Keeping one direction of a positive remainder for a well with exponential walls

(a) A particle on the line has H = −d²/dx² + V with V = (1/2)e^(−3x) + (1/2)e^(2x) (ħ²/2m = 1). E₀ is its lowest energy. Compare V with a solvable potential, then improve that bound by the Cauchy–Schwarz inequality.
(b) As in (a), with V = (1/2)e^(−3x) + 4e^(2x).

Bounds are rounded outwards (lower ones down, upper ones up). Percentages come from the rounded numbers as printed.

(a) Put y = e^(−x) > 0, so that y′ = −y and V = y³/2 + 1/(2y²).

With the Morse potential V₀ = 4y² − 12y, H₀ has levels eₙ = −(5/2 − n)² for n < 5/2, and a continuum from 0. It has φ = y^(5/2) e^(−2y) at energy e₀ = −25/4 and a gap Δ = 4 above it. The remainder P = V − V₀ − 55/8 is nonnegative,
  y²(V − V₀ − 55/8) = y⁵/2 − 4y⁴ + 12y³ − 55y²/8 + 1/2 = (y − 1/2)²[(1/2)y(y − 4)² + y²/2 + 2] + 3y³/8 ≥ 0
and dropping it gives E₀ ≥ −25/4 + 55/8 = 5/8.

Keep instead P ≥ |Pφ⟩⟨Pφ|/⟨P⟩ and H₀ ≥ e₀ + Δ(1 − |φ⟩⟨φ|). Their sum exceeds e₀ by at least the lower eigenvalue δ of a 2 × 2 matrix on the span of φ and Pφ, with trace Δ + ⟨P²⟩/⟨P⟩ and determinant Δ⟨P⟩. Averaging over the normalized φ², ⟨yⁿ⁺¹⟩/⟨yⁿ⟩ = (n + 5)/4, so ⟨1/y⁴⟩ = 32/3, ⟨1/y²⟩ = 4/3, ⟨1/y⟩ = 1, ⟨y⟩ = 5/4, ⟨y²⟩ = 15/8, ⟨y³⟩ = 105/32, ⟨y⁴⟩ = 105/16, ⟨y⁵⟩ = 945/64 and ⟨y⁶⟩ = 4725/128. Then
  ⟨P⟩ = ⟨y³/2 − 4y² + 12y − 55/8 + 1/(2y²)⟩ = 105/64 − 15/2 + 15 − 55/8 + 2/3 = 563/192
  ⟨P²⟩ = ⟨y⁶/4 − 4y⁵ + 28y⁴ − 823y³/8 + 199y² − 329y/2 + 2769/64 + 12/y − 55/(8y²) + 1/(4y⁴)⟩ = 4725/512 − 945/16 + 735/4 − 86415/256 + 2985/8 − 1645/8 + 2769/64 + 12 − 55/6 + 8/3 = 6463/512
  trace = 4 + (6463/512)/(563/192) = 37405/4504 and determinant = 563/48
so E₀ ≥ 5/8 + δ = 5/8 + 37405/9008 − √((37405/9008)² − 563/48) > 2.42. From above, φ itself gives E₀ ≤ 5/8 + 563/192 = 683/192 < 3.56.

Take ψ = φ = y³ e^(−3y), so that ψ′/φ = 3y − 3. Averaging over the normalized φ², ⟨yⁿ⁺¹⟩/⟨yⁿ⟩ = (n + 6)/6, so ⟨1/y²⟩ = 9/5, ⟨y⟩ = 1, ⟨y²⟩ = 7/6 and ⟨y³⟩ = 14/9. Then
  kinetic = ⟨9y² − 18y + 9⟩ = 21/2 − 18 + 9 = 3/2
  potential = ⟨y³/2 + 1/(2y²)⟩ = 7/9 + 9/10 = 151/90
and E₀ ≤ 3/2 + 151/90 = 143/45 < 3.18.

So 2.42 ≤ E₀ ≤ 3.18, a gap of 37% of the zero-point energy (2.03). Numerically (uncertified) E₀ ≈ 3.006. On the same scale the lower bounds 0.62 and 2.42 miss it by 118% and 29%, and the upper bounds 3.56 and 3.18 by 27% and 8.6%. The projection recovers 75% of what dropping P lost.

(b) Put y = e^(−x) > 0, so that y′ = −y and V = y³/2 + 4/y².

With the Morse potential V₀ = 4y² − 12y, H₀ has levels eₙ = −(5/2 − n)² for n < 5/2, and a continuum from 0. It has φ = y^(5/2) e^(−2y) at energy e₀ = −25/4 and a gap Δ = 4 above it. The remainder P = V − V₀ − 12 is nonnegative,
  y²(V − V₀ − 12) = y⁵/2 − 4y⁴ + 12y³ − 12y² + 4 = y(y − 1)²[(1/2)(y − 3)² + 1] + 2(y − 11/8)² + 7/32 ≥ 0
and dropping it gives E₀ ≥ −25/4 + 12 = 23/4.

Averaging over the normalized φ², ⟨yⁿ⁺¹⟩/⟨yⁿ⟩ = (n + 5)/4, so ⟨1/y⁴⟩ = 32/3, ⟨1/y²⟩ = 4/3, ⟨1/y⟩ = 1, ⟨y⟩ = 5/4, ⟨y²⟩ = 15/8, ⟨y³⟩ = 105/32, ⟨y⁴⟩ = 105/16, ⟨y⁵⟩ = 945/64 and ⟨y⁶⟩ = 4725/128. Then
  ⟨P⟩ = ⟨y³/2 − 4y² + 12y − 12 + 4/y²⟩ = 105/64 − 15/2 + 15 − 12 + 16/3 = 475/192
  ⟨P²⟩ = ⟨y⁶/4 − 4y⁵ + 28y⁴ − 108y³ + 240y² − 284y + 112 + 96/y − 96/y² + 16/y⁴⟩ = 4725/512 − 945/16 + 735/4 − 2835/8 + 450 − 355 + 112 + 96 − 128 + 512/3 = 192319/1536
  trace = 4 + (192319/1536)/(475/192) = 207519/3800 and determinant = 475/48
so E₀ ≥ 23/4 + δ = 23/4 + 207519/7600 − √((207519/7600)² − 475/48) > 5.93. From above, φ itself gives E₀ ≤ 23/4 + 475/192 = 1579/192 < 8.23.

Take ψ = φ = y⁴ e^(−3y), so that ψ′/φ = 3y − 4. Averaging over the normalized φ², ⟨yⁿ⁺¹⟩/⟨yⁿ⟩ = (n + 8)/6, so ⟨1/y²⟩ = 6/7, ⟨y⟩ = 4/3, ⟨y²⟩ = 2 and ⟨y³⟩ = 10/3. Then
  kinetic = ⟨9y² − 24y + 16⟩ = 18 − 32 + 16 = 2
  potential = ⟨y³/2 + 4/y²⟩ = 5/3 + 24/7 = 107/21
and E₀ ≤ 2 + 107/21 = 149/21 < 7.10.

So 5.93 ≤ E₀ ≤ 7.10, a gap of 33% of the zero-point energy (3.53). Numerically (uncertified) E₀ ≈ 6.943. On the same scale the lower bounds 5.75 and 5.93 miss it by 34% and 29%, and the upper bounds 8.23 and 7.10 by 36% and 4.4%. The projection recovers 15% of what dropping P lost.